# Anderson's bound from overlapping clusters, with boundary terms: 6 electrons in 6 orbitals of dihydroxycarbene with its O1–C and C–O3 bonds stretched to 1.85 Å

Dihydroxycarbene (CH₂O₂, SMILES O[C]O, with its heavy atoms numbered from the left), with its O1–C and C–O3 bonds stretched from 1.29 to 1.85 Å. We keep 6 electrons in 6 atom-centred combinations of RHF/cc-pVDZ orbitals, and freeze the other 18. They are 1 = px(O1), 2 = sp(O1→C), 3 = p(C→O1), 4 = p(C→O3), 5 = sp(O3→C), 6 = px(C). Only the Coulomb integrals (pp|qq) and the larger exchange integrals (pq|pq) are kept, and the mean field of the others is included in h.

H = Σ h_pq E_pq + ½ Σ (pq|rs) (E_pq E_rs − δ_qr E_ps), where E_pq = a†_p↑ a_q↑ + a†_p↓ a_q↓. It is defined by these rounded integrals, in units of 10 millihartree, with h_pq = h_qp and (pq|rs) = (qp|rs) = (rs|pq). Any others are zero.
h11 = −279, h22 = −301, h33 = −227, h44 = −216, h55 = −202, h66 = −206, h16 = −5, h23 = −19, h34 = −5, h45 = −19
(11|11) = 77, (11|22) = 72, (11|33) = 32, (11|44) = 26, (11|55) = 18, (11|66) = 26, (22|22) = 87, (22|33) = 38, (22|44) = 30, (22|55) = 19, (22|66) = 30, (33|33) = 67, (33|44) = 58, (33|55) = 30, (33|66) = 56, (44|44) = 67, (44|55) = 38, (44|66) = 56, (55|55) = 87, (55|66) = 32, (66|66) = 60
(12|12) = 5, (34|34) = 4, (36|36) = 4, (46|46) = 4

Proved bounds are rounded outwards, and the gaps between them come from the printed numbers. Means, estimates and other approximate numbers below are rounded one at a time, so a list of them can miss its exact total in the last digit, and one that shows as zero may just be small. The bounds and gains that are used to compare choices come from unrounded coefficients, so a proof with rounded ones can differ from them. Choices that are combined are tuned again together, so their gains do not simply add.

The aim is to bound the lowest energy E of 6 electrons from below. If H is a sum of terms H_c on small clusters, and each has the lowest level e_c, then every H_c − e_c is a sum of squares, and E ≥ Σ e_c. Let z1 = E_11 − 1 be the excess of electrons in orbital 1, S1 its spin, T12 = E_12 + E_21 a hop and P12 = (E_12² + E_21²)/2 a pair hop, and so on.

## A trial state

For an upper bound use a Gutzwiller state ψ. Start from the determinant with these molecular orbitals, given as unnormalized combinations of orbitals 1 to 6:
two electrons in each of (25, 0, 0, 0, 0, 3), (0, 50, 21, 2, −1, 0) and (0, −1, 2, 21, 50, 0)
Expand it in occupations of the original orbitals, and multiply each term by g_p for every doubly occupied p, with g = (0.65, 0.4, 1, 1, 0.4, 0.65).
Summing exactly over its determinants gives ⟨z⟩ ≈ (0.94, 0.24, −0.24, −0.24, 0.24, −0.94) and E ≤ −979.58.

## Making H short-ranged

Choose a few clusters so that every hop and exchange integral lies in one, preferring those whose couplings are strong and share an orbital: A = {1, 2, 3, 6}, B = {2, 3, 4, 5} and C = {3, 4, 5, 6}. We allow at most three clusters of four orbitals, and stop sooner if an extra one would add little in that respect.
In terms of the z, H has the constant −878.5, the linear terms −69 z1 − 71 z2 + 16.5 z3 + 21.5 z4 − 21.5 z5 + 20 z6, and the repulsion ½ Σ J_pq z_p z_q, with J_pq = (pp|qq) − ½ (pq|pq) for p ≠ q and J_pp = (pp|pp). An exchange integral also contributes (pq|pq)(P_pq − 2 S_p·S_q). The repulsion reaches beyond the clusters, so split it into a part that fits inside them and a long-ranged part W(z) that is a sum of squares when the charges add up to zero. The more is kept inside, the less is lost with W. Tuned numerically for clusters that share each term equally, and rounded, the part inside is
10.7 z1² + 5.6 z2² + 2 z3² + 1.4 z4² + 27.5 z5² + 14.5 z6² + 14.9 z1 z2 + 0.4 z1 z3 − 0.7 z1 z6 − 22.6 z2 z3 − 16 z2 z4 − 14.7 z2 z5 − 5.3 z2 z6 − 0.8 z3 z4 − 10.5 z3 z5 + 17.7 z3 z6 − 9.3 z4 z5 + 10.6 z4 z6 + 2.1 z5 z6
Exact elimination shows that the rest, W, is nonnegative for charges that add up to zero. So W(z − m) ≥ 0 for m = (0.9, 0.2, −0.2, −0.2, 0.2, −0.9), which is near ⟨z⟩ and has the same sum as z. Dropping that square leaves W(z) − W(z − m), which has at most a constant and terms that are linear in z. Since Σ z = 0, we can also take a tuned chemical potential μ = −22.5 from every linear term and put it in the constant, which matters because the number of electrons in a cluster is not fixed. Then
H ≥ −897.8 − 17.49 z1 − 30.55 z2 + 31.03 z3 + 22.8 z4 − 14.13 z5 + 35.73 z6 + 10.7 z1² + 5.6 z2² + 2 z3² + 1.4 z4² + 27.5 z5² + 14.5 z6² + 14.9 z1 z2 + 0.4 z1 z3 − 0.7 z1 z6 − 22.6 z2 z3 − 16 z2 z4 − 14.7 z2 z5 − 5.3 z2 z6 − 0.8 z3 z4 − 10.5 z3 z5 + 17.7 z3 z6 − 9.3 z4 z5 + 10.6 z4 z6 + 2.1 z5 z6 − 10 S1·S2 + 5 P12 − 5 T16 − 19 T23 − 5 T34 − 8 S3·S4 + 4 P34 − 8 S3·S6 + 4 P36 − 19 T45 − 8 S4·S6 + 4 P46

## Equal shares

Divide each term about equally among the clusters that contain it:
HA = −17.49 z1 − 15.3 z2 + 10.3 z3 + 17.9 z6 + 10.7 z1² + 2.8 z2² + 0.7 z3² + 7.3 z6² + 14.9 z1 z2 − 10 S1·S2 + 5 P12 + 0.4 z1 z3 − 0.7 z1 z6 − 5 T16 − 11.3 z2 z3 − 9.5 T23 − 5.3 z2 z6 + 8.8 z3 z6 − 4 S3·S6 + 2 P36
HB = −15.25 z2 + 10.3 z3 + 11.4 z4 − 7.1 z5 + 2.8 z2² + 0.7 z3² + 0.7 z4² + 13.8 z5² − 11.3 z2 z3 − 9.5 T23 − 16 z2 z4 − 14.7 z2 z5 − 0.4 z3 z4 − 2.5 T34 − 4 S3·S4 + 2 P34 − 5.3 z3 z5 − 4.7 z4 z5 − 9.5 T45
HC = 10.43 z3 + 11.4 z4 − 7.03 z5 + 17.83 z6 + 0.6 z3² + 0.7 z4² + 13.7 z5² + 7.2 z6² − 0.4 z3 z4 − 2.5 T34 − 4 S3·S4 + 2 P34 − 5.2 z3 z5 + 8.9 z3 z6 − 4 S3·S6 + 2 P36 − 4.6 z4 z5 − 9.5 T45 + 10.6 z4 z6 − 8 S4·S6 + 4 P46 + 2.1 z5 z6

| cluster | lowest level, rounded down, with its three best numbers of electrons |
| --- | --- |
| A | −33.65 with 2 (singlet); −30.88 with 3 (doublet); −33.61 with 4 (singlet) |
| B | −33.75 with 0 (singlet); −34.91 with 4 (singlet); −35.05 with 8 (singlet) |
| C | −24.2 with 2 (triplet); −24.19 with 3 (doublet); −23.67 with 4 (singlet) |

So E ≥ −897.8 − 33.65 − 35.05 − 24.2 = −990.7.

## Where the clusters disagree

The bound can be low because we dropped a square, or because the separate ground states of the clusters fail to fit together into one state of all the electrons. To fit, they must at least agree about the orbitals that they share. We compare seven types of operator on those orbitals: charges, squared charges, products of charges, hops, spin couplings, pair hops and hops times charges, by which we mean (z_p + z_q) T_pq. Here are the means in those ground states, for up to three operators of each type, on which they differ most.

| operator | in each cluster | in ψ |
| --- | --- | --- |
| z2 | −0.96 in A, 1.00 in B | 0.24 |
| z3 | −1.00 in A, 1.00 in B, −1.00 in C | −0.24 |
| z4 | 1.00 in B, −0.89 in C | −0.24 |
| z4² | 1.00 in B, 0.89 in C | 0.36 |
| z5² | 1.00 in B, 0.11 in C | 0.35 |
| z6² | 0.95 in A, 0.00 in C | 0.94 |
| z3 z5 | 1.00 in B, 0.11 in C | −0.06 |
| T35 | 0.00 in B, 0.05 in C | 0.05 |
| (z3 + z5) T35 | 0.00 in B, −0.05 in C | 0.04 |
| z3 z6 | 0.95 in A, 0.00 in C | 0.22 |
| z4 z5 | 1.00 in B, 0.00 in C | −0.35 |
| T45 | 0.00 in B, 0.61 in C | 1.77 |
| (z4 + z5) T45 | 0.00 in B, −0.61 in C | 0.00 |

Adding x times an operator to one cluster and taking it from another leaves the sum unchanged. To first order it raises the bound by x times the difference of the means, so it should be added where its mean is larger. But that holds only until another level of a cluster becomes its lowest, which can be almost at once, as tuning μ tends to leave two levels nearly tied. So the means are only a guide. Even operators that aren't in H can be moved.

Here is the bound when some types of operator may be moved in the best way, with μ and the split of the repulsion tuned again each time (computed, not proved). With exactly equal shares it is about −990.34, and all the types together would give about −981.58. To find which of them matter, add them one at a time, best first. Stop at four, or once all the rest would gain less than 1 millihartree or 8% of the remaining gap to the upper bound. Besides rounding, two things can make a proof fall short of these bounds: its tuning favours small coefficients, and leaves W a safety margin.

Alone: charges, −983.33; squared charges, −988.71; products of charges, −988.53; hops, −989.51; spin couplings, −989.28; pair hops, −990.07; hops times charges, −990.17. Take the charges.

Adding next: squared charges, −983.15; products of charges, −983.16; hops, −983.07; spin couplings, −983.11; pair hops, −983.30; hops times charges, −983.25. Take the hops.

Adding next: squared charges, −982.13; products of charges, −981.85; spin couplings, −982.62; pair hops, −982.58; hops times charges, −983.03. Take the products of charges.

Adding next: squared charges, −981.81; spin couplings, −981.68; pair hops, −981.82; hops times charges, −981.84. Take the spin couplings.

## A second bound

Tuned again for that choice, and rounded, the part inside is
30.9 z1² + 31.9 z2² + 4.1 z3² + 15 z4² + 33 z5² + 8.4 z6² + 50.4 z1 z2 − 4.9 z1 z3 − 3.1 z1 z6 − 2.9 z2 z3 − 3 z2 z5 − 3.1 z2 z6 + 8.2 z3 z4 − 9.8 z3 z5 + 3.1 z3 z6 + 9.1 z4 z5 + 14 z4 z6
Exact elimination shows that the new W is also nonnegative for charges that add up to zero. With the same m, and μ = −18.2,
H ≥ −878.589 − 68.47 z1 − 70.54 z2 + 16.92 z3 + 21.92 z4 − 21.04 z5 + 20.35 z6 + 30.9 z1² + 31.9 z2² + 4.1 z3² + 15 z4² + 33 z5² + 8.4 z6² + 50.4 z1 z2 − 4.9 z1 z3 − 3.1 z1 z6 − 2.9 z2 z3 − 3 z2 z5 − 3.1 z2 z6 + 8.2 z3 z4 − 9.8 z3 z5 + 3.1 z3 z6 + 9.1 z4 z5 + 14 z4 z6 − 10 S1·S2 + 5 P12 − 5 T16 − 19 T23 − 5 T34 − 8 S3·S4 + 4 P34 − 8 S3·S6 + 4 P36 − 19 T45 − 8 S4·S6 + 4 P46

Letting the charges, hops, products of charges and spin couplings move, and rounding, gives
HA = −68.47 z1 − 62.7 z2 + 18 z3 + 10.9 z6 + 30.9 z1² + 15.9 z2² + 1.4 z3² + 4.2 z6² + 50.4 z1 z2 − 10 S1·S2 + 5 P12 − 4.9 z1 z3 − 3.1 z1 z6 − 5 T16 − 28.9 z2 z3 − 19 T23 − 11.6 S2·S3 − 3.1 z2 z6 + 0.9 z3 z6 − 8.2 S3·S6 + 2 P36
HB = −7.84 z2 − 7.2 z3 + 0.4 z4 − 4.7 z5 + 16 z2² + 1.4 z3² + 7.5 z4² + 16.5 z5² + 26 z2 z3 + 11.6 S2·S3 − 3 z2 z5 − 0.4 z3 z4 − 3.1 T34 − 3.7 S3·S4 + 2 P34 − 5.2 z3 z5 + 0.4 T35 + 14.8 z4 z5 − 3.1 T45 − 4 S4·S5
HC = 6.12 z3 + 21.52 z4 − 16.34 z5 + 9.45 z6 + 1.3 z3² + 7.5 z4² + 16.5 z5² + 4.2 z6² + 8.6 z3 z4 − 1.9 T34 − 4.3 S3·S4 + 2 P34 − 4.6 z3 z5 − 0.4 T35 + 2.2 z3 z6 + 0.2 S3·S6 + 2 P36 − 5.7 z4 z5 − 15.9 T45 + 4 S4·S5 + 14 z4 z6 − 8 S4·S6 + 4 P46

| cluster | lowest level, rounded down, with its three best numbers of electrons |
| --- | --- |
| A | −61.43 with 3 (doublet); −61.43 with 4 (singlet); −61.38 with 5 (doublet) |
| B | −3.28 with 3 (doublet); −10.74 with 4 (singlet); −10.68 with 5 (doublet) |
| C | −31.15 with 2 (singlet); −31.13 with 3 (doublet); −31.14 with 4 (singlet) |

So E ≥ −878.589 − 61.43 − 10.74 − 31.15 = −981.909.

The lower bound is at most 2.33 below the upper bound. Evaluating each nonnegative part in ψ shows where that slack lies.

| part | slack |
| --- | --- |
| the dropped square W(z − m) | 0.07 |
| cluster A, above its lowest level | 1.53 |
| cluster B, above its lowest level | 0.16 |
| cluster C, above its lowest level | 0.57 |

## Result

So, rounding outwards, −981.91 ≤ E ≤ −979.58 is proved for this Hamiltonian. The window is 2.33 wide (about 23 millihartree). Diagonalizing in floating point gives E ≈ −981.33, which isn't part of the proof.

# The same method for 6 electrons in 5 orbitals of difluorocarbene with its F1–C–F3 angle at 100°

Difluorocarbene (CF₂, SMILES F[C]F, with its heavy atoms numbered from the left), with its F1–C–F3 angle set to 100°. It lies in the yz plane. Bond lengths in Å: C–F3 1.30. We keep 6 electrons in 5 atom-centred combinations of RHF/6-31G orbitals, and freeze the other 18. They are 1 = sp(C→F3), 2 = sp(F3→C), 3 = p(F1), 4 = p(F3), 5 = px(C). Only the Coulomb integrals (pp|qq) and the larger exchange integrals (pq|pq) are kept, and the mean field of the others is included in h. Off-diagonal elements of h that are smaller than 30 millihartree are dropped.

H = Σ h_pq E_pq + ½ Σ (pq|rs) (E_pq E_rs − δ_qr E_ps), where E_pq = a†_p↑ a_q↑ + a†_p↓ a_q↓. It is defined by these rounded integrals, in units of 5 millihartree, with h_pq = h_qp and (pq|rs) = (qp|rs) = (rs|pq). Any others are zero.
h11 = −540, h22 = −847, h33 = −559, h44 = −731, h55 = −481, h12 = −113, h13 = −25, h34 = 8
(11|11) = 149, (11|22) = 112, (11|33) = 71, (11|44) = 90, (11|55) = 116, (22|22) = 237, (22|33) = 57, (22|44) = 179, (22|55) = 89, (33|33) = 187, (33|44) = 54, (33|55) = 77, (44|44) = 181, (44|55) = 77, (55|55) = 116
(15|15) = 9, (24|24) = 18

The aim is to bound the lowest energy E of 6 electrons from below.

## A trial state

For an upper bound use a Gutzwiller state ψ. Start from the determinant with these molecular orbitals, given as unnormalized combinations of orbitals 1 to 5:
two electrons in each of (1, 2, 0, 0, 0), (1, 0, 10, 0, 0) and (0, 0, 0, 1, 0)
Expand it in occupations of the original orbitals, and multiply each term by g_p for every doubly occupied p, with g = (1, 0.7, 0.7, 0.7, 0.7).
Summing exactly over its determinants gives ⟨z⟩ ≈ (−0.39, 0.41, 0.97, 1.00, −1.00) and E ≤ −2714.81.

## Making H short-ranged

Choose a few clusters so that every hop and exchange integral lies in one, preferring those whose couplings are strong and share an orbital: A = {1, 2, 3}, B = {1, 2, 4}, C = {1, 2, 5} and D = {1, 3, 4}. We allow at most four clusters of three orbitals, and stop sooner if an extra one would add little in that respect.
In terms of the z, H has the constant −2249.5, the linear terms −81 z1 − 300.5 z2 − 206.5 z3 − 249.5 z4 − 68.5 z5, and the repulsion ½ Σ J_pq z_p z_q, with J_pq = (pp|qq) − ½ (pq|pq) for p ≠ q and J_pp = (pp|pp). An exchange integral also contributes (pq|pq)(P_pq − 2 S_p·S_q). The repulsion reaches beyond the clusters, so split it into a part that fits inside them and a long-ranged part W(z) that is a sum of squares when the charges add up to zero. Tuned numerically for clusters that share each term equally, and rounded, the part inside is
11.4 z1² + 34.2 z2² + 65.1 z3² + 9.2 z5² − 31.1 z1 z2 + 13.5 z1 z3 − 60.8 z1 z4 + 38.6 z1 z5 + 6.5 z2 z3 − 4.6 z2 z4 + 24.8 z2 z5 − 9 z3 z4
Exact elimination shows that the rest, W, is nonnegative for charges that add up to zero. So W(z − m) ≥ 0 for m = (−0.4, 0.4, 1, 1, −1), which is near ⟨z⟩ and has the same sum as z. Dropping that square leaves W(z) − W(z − m), which has at most a constant and terms that are linear in z. Since Σ z = 1, we can also take a tuned chemical potential μ = −31 from every linear term and put it in the constant, which matters because the number of electrons in a cluster is not fixed. Then
H ≥ −2368.088 + 92.16 z1 − 98.4 z2 − 135.5 z3 − 41.98 z4 + 15.42 z5 + 11.4 z1² + 34.2 z2² + 65.1 z3² + 9.2 z5² − 31.1 z1 z2 + 13.5 z1 z3 − 60.8 z1 z4 + 38.6 z1 z5 + 6.5 z2 z3 − 4.6 z2 z4 + 24.8 z2 z5 − 9 z3 z4 − 113 T12 − 25 T13 − 18 S1·S5 + 9 P15 − 36 S2·S4 + 18 P24 + 8 T34

## Equal shares

Divide each term about equally among the clusters that contain it:
HA = 23 z1 − 32.8 z2 − 67.8 z3 + 2.9 z1² + 11.4 z2² + 32.5 z3² − 10.4 z1 z2 − 37.7 T12 + 6.8 z1 z3 − 12.5 T13 + 6.5 z2 z3
HB = 23 z1 − 32.8 z2 − 21 z4 + 2.9 z1² + 11.4 z2² − 10.4 z1 z2 − 37.7 T12 − 30.4 z1 z4 − 4.6 z2 z4 − 36 S2·S4 + 18 P24
HC = 23 z1 − 32.8 z2 + 15.42 z5 + 2.9 z1² + 11.4 z2² + 9.2 z5² − 10.3 z1 z2 − 37.6 T12 + 38.6 z1 z5 − 18 S1·S5 + 9 P15 + 24.8 z2 z5
HD = 23.16 z1 − 67.7 z3 − 20.98 z4 + 2.7 z1² + 32.6 z3² + 6.7 z1 z3 − 12.5 T13 − 30.4 z1 z4 − 9 z3 z4 + 8 T34

| cluster | lowest level, rounded down, with its three best numbers of electrons |
| --- | --- |
| A | −87.29 with 3 (doublet); −116.86 with 4 (singlet); −72.79 with 5 (doublet) |
| B | −79.29 with 3 (doublet); −89.5 with 4 (singlet); −75.46 with 5 (doublet) |
| C | −78.42 with 2 (singlet); −78.41 with 3 (doublet); −78.51 with 4 (singlet) |
| D | −69.01 with 2 (singlet); −68.99 with 4 (singlet); −68.78 with 5 (doublet) |

So E ≥ −2368.088 − 116.86 − 89.5 − 78.51 − 69.01 = −2721.968.

## Where the clusters disagree

The bound can be low because we dropped a square, or because the separate ground states of the clusters fail to fit together into one state of all the electrons. Here are the means in those ground states, for up to three operators of each type, on which they differ most.

| operator | in each cluster | in ψ |
| --- | --- | --- |
| z1 | −0.47 in A, −0.27 in B, 0.76 in C, −0.96 in D | −0.39 |
| z2 | 0.52 in A, 0.27 in B, 0.96 in C | 0.41 |
| z4 | 1.00 in B, −0.94 in D | 1.00 |
| z1² | 0.58 in A, 0.48 in B, 0.96 in C, 0.96 in D | 0.52 |
| z2² | 0.60 in A, 0.48 in B, 0.96 in C | 0.53 |
| z4² | 1.00 in B, 0.95 in D | 1.00 |
| z1 z2 | −0.57 in A, −0.47 in B, 0.76 in C | −0.51 |
| T12 | 1.68 in A, 1.90 in B, 0.20 in C | 1.78 |
| S1·S2 | −0.29 in A, −0.39 in B, −0.03 in C | −0.35 |
| P12 | 0.30 in A, 0.39 in B, 0.03 in C | 0.32 |
| (z1 + z2) T12 | 0.04 in A, 0.00 in B, 0.00 in C | 0.03 |
| z1 z3 | −0.48 in A, −0.91 in D | −0.39 |
| T13 | 0.50 in A, 0.54 in D | 0.39 |
| (z1 + z3) T13 | 0.13 in A, −0.01 in D | 0.13 |
| z1 z4 | −0.27 in B, 0.91 in D | −0.39 |
| T14 | 0.00 in B, −0.09 in D | 0.00 |
| P14 | −0.05 in B, 0.00 in D | 0.00 |
| (z1 + z4) T14 | 0.00 in B, 0.09 in D | 0.00 |

Here is the bound when some types of operator may be moved in the best way, with μ and the split of the repulsion tuned again each time (computed, not proved). With exactly equal shares it is about −2721.71, and all the types together would give about −2714.97.

Alone: charges, −2715.18; squared charges, −2719.11; products of charges, −2718.48; hops, −2717.92; spin couplings, −2719.96; pair hops, −2721.09; hops times charges, −2720.30. Take the charges.

Adding next: squared charges, −2715.06; products of charges, −2715.09; hops, −2715.10; spin couplings, −2715.07; pair hops, −2715.06; hops times charges, −2715.06. Take the pair hops.

## A second bound

Tuned again for that choice, and rounded, the part inside is
2 z1² + 65.1 z2² + 52.5 z3² + 46 z4² + 21.6 z5² − 13.8 z1 z2 − 42.4 z1 z3 − 25.7 z1 z4 + 3.4 z1 z5 − 37.2 z2 z3 + 73.4 z2 z4 − 29.6 z3 z4
Exact elimination shows that the new W is also nonnegative for charges that add up to zero. With the same m, and μ = −18.2,
H ≥ −2311.536 + 50.52 z1 − 188.1 z2 − 107.38 z3 − 143.34 z4 + 23.26 z5 + 2 z1² + 65.1 z2² + 52.5 z3² + 46 z4² + 21.6 z5² − 13.8 z1 z2 − 42.4 z1 z3 − 25.7 z1 z4 + 3.4 z1 z5 − 37.2 z2 z3 + 73.4 z2 z4 − 29.6 z3 z4 − 113 T12 − 25 T13 − 18 S1·S5 + 9 P15 − 36 S2·S4 + 18 P24 + 8 T34

Letting the charges and pair hops move, and rounding, gives
HA = 45 z1 + 16.9 z2 − 33 z3 + 0.5 z1² + 21.7 z2² + 26.3 z3² − 4.6 z1 z2 − 37.7 T12 − 0.1 P12 − 21.2 z1 z3 − 12.5 T13 − 0.2 P13 − 37.2 z2 z3
HB = −8.1 z1 − 140.1 z2 − 81.5 z4 + 0.5 z1² + 21.7 z2² + 23 z4² − 4.6 z1 z2 − 37.7 T12 + 0.5 P12 − 12.8 z1 z4 − 5.4 P14 + 73.4 z2 z4 − 36 S2·S4 + 18 P24
HC = −18.3 z1 − 64.9 z2 + 23.26 z5 + 0.5 z1² + 21.7 z2² + 21.6 z5² − 4.6 z1 z2 − 37.6 T12 − 0.4 P12 + 3.4 z1 z5 − 18 S1·S5 + 9 P15
HD = 31.92 z1 − 74.38 z3 − 61.84 z4 + 0.5 z1² + 26.2 z3² + 23 z4² − 21.2 z1 z3 − 12.5 T13 + 0.2 P13 − 12.9 z1 z4 + 5.4 P14 − 29.6 z3 z4 + 8 T34

| cluster | lowest level, rounded down, with its three best numbers of electrons |
| --- | --- |
| A | −68.39 with 2 (singlet); −70.39 with 3 (doublet); −81.23 with 4 (singlet) |
| B | −129.26 with 3 (doublet); −130.95 with 4 (singlet); −130.86 with 5 (doublet) |
| C | −73.23 with 2 (singlet); −73.27 with 3 (doublet); −73.22 with 4 (triplet) |
| D | −118.13 with 4 (singlet); −118.22 with 5 (doublet); −118.3 with 6 (singlet) |

So E ≥ −2311.536 − 81.23 − 130.95 − 73.27 − 118.3 = −2715.286.

The lower bound is at most 0.48 below the upper bound.

| part | slack |
| --- | --- |
| the dropped square W(z − m) | 0.04 |
| cluster A, above its lowest level | 0.03 |
| cluster B, above its lowest level | 0.03 |
| cluster C, above its lowest level | 0.13 |
| cluster D, above its lowest level | 0.25 |

## Result

So, rounding outwards, −2715.29 ≤ E ≤ −2714.81 is proved for this Hamiltonian. The window is 0.48 wide (about 2.4 millihartree). Diagonalizing in floating point gives E ≈ −2714.96, which isn't part of the proof.